Building Bazley's bound for ¹Σ⁺, ³Σ⁺ and ³Π in Li₃He⁹⁺ (line with spacings R, 2R/3 and R, R = 1 bohr)

Two electrons move in the continuum around fixed nuclei: Li(1), Li(2), Li(3) and He lie on a line in that order, with spacings R, 2R/3 and R, where R = 1. In atomic units Ĥ = h₁ + h₂ + 1/r₁₂, with h = −∇²/2 − 3/r_Li(1) − 3/r_Li(2) − 3/r_Li(3) − 2/r_He. Energies omit the nuclear repulsion, 9/0.6667 + 6/1 + 9/1 + 6/1.6667 + 9/1.6667 + 6/2.6667 ≈ 39.75. The point group is C∞v, of whose rotations about the z axis only multiples of 45° are used to sort the states. In each of the sectors ¹Σ⁺ (totally symmetric), ³Σ⁺ and ³Π (transforming like x), the levels are E₀ ≤ E₁ ≤ …, with each multiplet counted once. Which configurations carry the lower bound on E₀?

Bounds are rounded outwards (lower ones down, upper ones up). Gaps and percentages come from the printed numbers.

The states of h below −3.01 are counted by the eigenvalues above 1 of its Birman–Schwinger kernel. Expanding that in 2024 Sturmians, with a bound on the rest, shows that eigenvalue number 27 is at most 0.975, so there are only 26: 10×σ + 5×π + 2×δ + φ. Gaussian orbitals |i⟩ approximate those, and δ + 3×π + 5×σ more, marked °, allow for correlation. Bounds on their residuals prove h ≥ Σ eᵢ|i⟩⟨i| − 3.01(1 − P), where P projects on all 39. These are the main ones used below, with their radius about the centre of charge, their mean inverse distance from each kind of centre (which shows where they sit) and their e:

orbital | √⟨r²⟩ | ⟨1/r_Li(1)⟩ | ⟨1/r_Li(2)⟩ | ⟨1/r_Li(3)⟩ | ⟨1/r_He⟩ | e
1σ | 0.539 | 0.84 | 2.67 | 2.40 | 0.75 | −13.841
2σ | 0.954 | 1.73 | 1.57 | 1.72 | 0.72 | −10.777
3σ | 1.14 | 2.10 | 1.59 | 1.24 | 0.79 | −9.148
1π | 0.983 | 0.75 | 1.27 | 1.18 | 0.65 | −7.296
4σ | 1.4 | 0.64 | 0.91 | 1.36 | 2.02 | −7.077
5σ | 1.3 | 0.70 | 1.07 | 0.90 | 0.68 | −5.824
2π | 1.4 | 0.86 | 0.87 | 0.88 | 0.67 | −5.543
6σ | 2.0 | 0.96 | 0.71 | 0.57 | 0.51 | −4.489
3π | 1.8 | 0.62 | 0.77 | 0.73 | 0.65 | −4.360
4π | 1.9 | 0.61 | 0.63 | 0.63 | 0.55 | −3.804
6π° | 1.5 | 0.82 | 1.46 | 1.11 | 0.60 | −2.363

Without repulsion a configuration has its bare energy, the sum of its e. A state with an electron outside P is only known to lie above −13.841 − 3.01 = −16.851, a ceiling on every bound from these orbitals. Bazley's projection restores part of the repulsion: by Cauchy–Schwarz, 1/r₁₂ is at least the operator that is (Q r₁₂ Q)⁻¹ on a set Q of configurations and 0 elsewhere, so that replacement lowers every level. A bound is set either by an eigenvalue of the matrix inside Q or by something left outside. Q starts from the lowest configuration. Each later step adds the lowest one outside if that holds the bound down, and otherwise the one that gains most at that step. The first few give a certificate: with their bare energies D on a diagonal and a rounded matrix M ≥ Q r₁₂ Q, completing squares in D + M⁻¹ − x leaves as many negative ones as there are eigenvalues below x. That is done with the exact M⁻¹ and shown rounded, without terms under 0.0005, and rounding M and x can leave it a little below the table's row for the same configurations. The conclusions use each table's last row, and not these short certificates.

¹Σ⁺ has 15·16/2 (σ⊗σ) + 8·9/2 (π⊗π) + 3·4/2 (δ⊗δ) + 1·2/2 (φ⊗φ) = 163 configurations. From above, 256 correlated Gaussians give −25.8525, which leaves 1.8295 to recover from bare (1σ)².

added to Q | its bare energy | bound set by | E₀ ≥ | recovered
(1σ)² | −13.841 − 13.841 = −27.682 | Q's matrix | −26.222 | 79.8%
1σ 3σ | −13.841 − 9.148 = −22.989 | Q's matrix | −26.187 | 81.7%
(2σ)² | −10.777 − 10.777 = −21.554 | Q's matrix | −26.165 | 82.9%
1σ 5σ | −13.841 − 5.824 = −19.665 | Q's matrix | −26.143 | 84.1%
2σ 3σ | −10.777 − 9.148 = −19.925 | Q's matrix | −26.129 | 84.9%
(3σ)² | −9.148 − 9.148 = −18.296 | Q's matrix | −26.118 | 85.5%
(1π)² | −7.296 − 7.296 = −14.592 | Q's matrix | −26.108 | 86.0%
all 163 |  | Q's matrix | −25.965 | 93.9%

For the first three, with x = −26.168:

rows of M | rows of M⁻¹, to four decimals | diagonal of D + M⁻¹ − x
0.686  −0.152  0.143 | 1.5268  0.1672  −0.1535 | 0.0128
−0.152  1.134  −0.277 | 0.1672  0.9568  0.2151 | 4.1358
0.143  −0.277  1.121 | −0.1535  0.2151  0.9648 | 5.5788

The quadratic form is about 5.579(v₃ − 0.028v₁ + 0.039v₂)² + 4.127(v₂ + 0.042v₁)² + 0.0013v₁². Outside Q nothing is below 1σ 2σ at −24.618, so E₀ ≥ −26.168, against the table's −26.165.

³Σ⁺ has 15·14/2 (σ⊗σ) + 8·7/2 (π⊗π) + 3·2/2 (δ⊗δ) = 136 configurations. From above, 256 correlated Gaussians give −23.6352, which leaves 0.9828 to recover from bare 1σ 2σ.

added to Q | its bare energy | bound set by | E₀ ≥ | recovered
1σ 2σ | −13.841 − 10.777 = −24.618 | Q's matrix | −23.753 | 88.0%
2σ 3σ | −10.777 − 9.148 = −19.925 | Q's matrix | −23.717 | 91.7%
1σ 4σ | −13.841 − 7.077 = −20.918 | Q's matrix | −23.706 | 92.8%
1σ 3σ | −13.841 − 9.148 = −22.989 | Q's matrix | −23.698 | 93.6%
3σ 4σ | −9.148 − 7.077 = −16.225 | Q's matrix | −23.693 | 94.1%
1σ 6σ | −13.841 − 4.489 = −18.330 | Q's matrix | −23.691 | 94.3%
1π 2π | −7.296 − 5.543 = −12.839 | Q's matrix | −23.689 | 94.5%
all 136 |  | Q's matrix | −23.655 | 98.0%

For the first three, with x = −23.708:

rows of M | rows of M⁻¹, to four decimals | diagonal of D + M⁻¹ − x
1.157  −0.292  −0.171 | 0.9200  0.1627  0.0987 | 0.0100
−0.292  1.581  0.116 | 0.1627  0.6651  −0.0352 | 4.4481
−0.171  0.116  1.402 | 0.0987  −0.0352  0.7282 | 3.5182

The quadratic form is about 4.448(v₂ + 0.037v₁ − 0.008v₃)² + 3.518(v₃ + 0.028v₁)² + 0.0012v₁². Outside Q nothing is below 1σ 3σ at −22.989, so E₀ ≥ −23.708, against the table's −23.706.

³Π has 15·8 (σ⊗π) + 8·3 (π⊗δ) + 3·1 (δ⊗φ) = 147 configurations. From above, 256 correlated Gaussians give −20.0984, which leaves 1.0386 to recover from bare 1σ 1π.

added to Q | its bare energy | bound set by | E₀ ≥ | recovered
1σ 1π | −13.841 − 7.296 = −21.137 | Q's matrix | −20.226 | 87.7%
1σ 3π | −13.841 − 4.360 = −18.201 | Q's matrix | −20.204 | 89.8%
1σ 6π° | −13.841 − 2.363 = −16.204 | Q's matrix | −20.192 | 91.0%
1π 5σ | −7.296 − 5.824 = −13.120 | Q's matrix | −20.182 | 92.0%
2σ 2π | −10.777 − 5.543 = −16.320 | Q's matrix | −20.175 | 92.6%
1σ 4π | −13.841 − 3.804 = −17.645 | Q's matrix | −20.171 | 93.0%
3σ 1π | −9.148 − 7.296 = −16.444 | Q's matrix | −20.168 | 93.3%
all 147 |  | Q's matrix | −20.121 | 97.8%

For the first three, with x = −20.194:

rows of M | rows of M⁻¹, to four decimals | diagonal of D + M⁻¹ − x
1.099  −0.242  −0.097 | 0.9572  0.1646  0.1254 | 0.0142
−0.242  1.767  −0.472 | 0.1646  0.6521  0.2380 | 2.6451
−0.097  −0.472  1.360 | 0.1254  0.2380  0.8269 | 4.8169

The quadratic form is about 4.817(v₃ + 0.026v₁ + 0.049v₂)² + 2.633(v₂ + 0.060v₁)² + 0.0014v₁². Outside Q nothing is below 1σ 2π at −19.384, so E₀ ≥ −20.194, against the table's −20.192.

Taking out of the full Q every configuration with an orbital of one symmetry lowers the bounds by:

orbitals | ¹Σ⁺ | ³Σ⁺ | ³Π
σ | 1.717 (to bare (1σ)²) | 0.963 (to bare 1σ 2σ) | 1.016 (to bare 1σ 1π)
π | 0.046 | 0.007 | 1.016 (to bare 1σ 1π)
δ | 0.002 | under 0.001 | 0.011
φ | under 0.001 | unused | under 0.001

The full bounds took 23 s. In the vector that attains each (uncertified), the slack comes from the projected repulsion and from replacing h by e. Those two parts reach from the unrounded bound up to that vector's own true energy, and so need not add up to the gap to the Gaussians' upper bound. That gap is also given relative to the ionization energy (the ion's ground energy, from a separate trial function, less this level's upper bound: −13.838 + 25.852 = 12.014 for ¹Σ⁺, −13.838 + 23.635 = 9.797 for ³Σ⁺, −13.838 + 20.098 = 6.260 for ³Π).

sector | leading weights | true − projected repulsion | ⟨h₁ + h₂⟩ − bare | gap
¹Σ⁺ | (1σ)² 0.989, 1σ 3σ 0.0039, (2σ)² 0.0021 | 1.7667 − 1.6474 = 0.1193 | 0.0067 | 0.1125 (0.94%)
³Σ⁺ | 1σ 2σ 0.987, 1σ 3σ 0.0083, 2σ 3σ 0.0021 | 0.9419 − 0.9301 = 0.0118 | 0.0086 | 0.0198 (0.20%)
³Π | 1σ 1π 0.992, 1σ 3π 0.0044 | 1.0021 − 0.9868 = 0.0153 | 0.0091 | 0.0226 (0.36%)